Two bosons and an impurity in a one-dimensional trap

Two identical bosons A of mass 1 and an atom B of mass 2 move on a continuous line, each in a harmonic trap with ħ = ω = 1. Pairs repel by gδ(x − x′), with g(AA) = 1 and g(AB) = 5. E is the third level of odd parity of the internal motion, without the centre of mass's ½.

Bounds are rounded outwards (lower ones down, upper ones up). Gaps come from the printed numbers.

In mass-scaled coordinates this is a plane oscillator, where a pair of reduced mass μ makes a δ line of strength γ = g√μ: 1√(1/2) = 0.70711 for AA and 5√(2/3) = 4.0825 for AB. Each ordering fills a wedge of angle φ, with cos²φ = (1/2) × (2/3)/1² = 1/3 (54.736°) for AAB and cos²φ = (2/3) × (2/3)/2² = 1/9 (70.529°) for ABA. Free levels are 2, 4, 4, 6, 6, 6, 8, 8, …, and hard cores on all three pairs give 3 + 180°/54.736° in AAB, so 4 ≤ E ≤ 6.289.

In the free states with (3, 0) and (1, 2) quanta along and across AA, √π V = 0.70711 × [[1, 0], [0, 1/2]] + 2 × 4.0825 × [[7/27, −0.0642], [−0.0642, 11/18]] ≈ [[2.824, −0.524], [−0.524, 5.343]], with eigenvalues 2.719 and 5.448, so first order estimates 4 + 5.448/√π = 7.074, beyond even the hard-core value.

Weinstein weakens each line by letting it act on only n Hermite modes. With G their free resolvent, each negative eigenvalue of 1/γ + G(ε) is a level lifted above ε. Take ε = 4.78 and the mode x exp(−x²/2), which leaves 3.28 for the motion across. On one line G = Γ(−1.39)/2Γ(−0.89) = −0.13979. Between lines whose directions differ by θ, √π G = Σⱼ C(2j, j) 4⁻ʲ cos²ʲ⁻¹θ (cos²θ − 2j sin²θ)/(2j + 2 − ε):
AA and AB, θ = 54.736°: √(1/3) × [−1/2.78 + (1/2)/0.78 − (7/24)/1.22 − (55/432)/3.22 − (175/3456)/5.22 + …], so the whole series gives G = −0.00351
AB and the other AB, θ = 180° − 70.529°: −√(1/9) × [−1/2.78 + (5/6)/0.78 − (31/216)/1.22 − (235/11664)/3.22 − 0.00263/5.22 + …], so G = −0.10987.
On AA and the normalized sum of the AB modes (whose coupling to AA gains √2), 1/γ + G = [[1.41421 − 0.13979, −0.00496], [−0.00496, 0.24495 − 0.13979 − 0.10987]], with eigenvalues −0.0047 and 1.27. Of three free levels under 4.78, two can stay, so E ≥ 4.78. At 4.83, [[1.309, −0.025], [−0.025, 0.042]] lifts zero of three, too few.

Rayleigh–Ritz with polynomials in each wedge's polar coordinates gives upper bounds. Gaps are relative to the shift from 4, about 1.48.
n | trial functions | lower | upper | gap | time
1 | hard cores | 4.78 | 6.29 | 102% | 50 ms
2 | 12 | 5.44 | 6.07 | 43% | 50 ms
4 | 40 | 5.47577 | 5.47637 | 0.041% | 90 ms
8 | 84 | 5.4758458 | 5.4758470 | 8.1×10⁻⁵% | 0.12 s
16 | 180 | 5.47584688 | 5.47584692 | 2.7×10⁻⁶% | 0.19 s
So 5.47584688 ≤ E ≤ 5.47584692. Eight modes give 5.351 without AA (whose trial ⟨V⟩ is 0.090) and 4.306 without AB (whose trial ⟨V⟩ is 0.513).

The same methods enclose the other low levels of this symmetry.
level | free | bounds (lower at n = 8) | all cores hard
lowest | 2 | [2.890235, 2.890279] | 1 + 180°/54.736° ≈ 4.289 in AAB
second | 4 | [4.81398, 4.81414] | 1 + 360°/70.529° ≈ 6.104 in ABA
fourth | 6 | [6.189133, 6.189135] | 1 + 360°/54.736° ≈ 7.577 in AAB
fifth | 6 | [6.75942, 6.75976] | 3 + 360°/70.529° ≈ 8.104 in ABA
sixth | 6 | [7.412232, 7.412242] | 5 + 180°/54.736° ≈ 8.289 in AAB

Scaling all couplings:
g(AA), g(AB) | lower at n = 16 | upper
0.1, 0.5 | 4.2831606 | 4.2831607
0.5, 2.5 | 5.0294424 | 5.0294425
2, 10 | 5.8144481 | 5.8144483
10, 50 | 6.0553373 | 6.0553375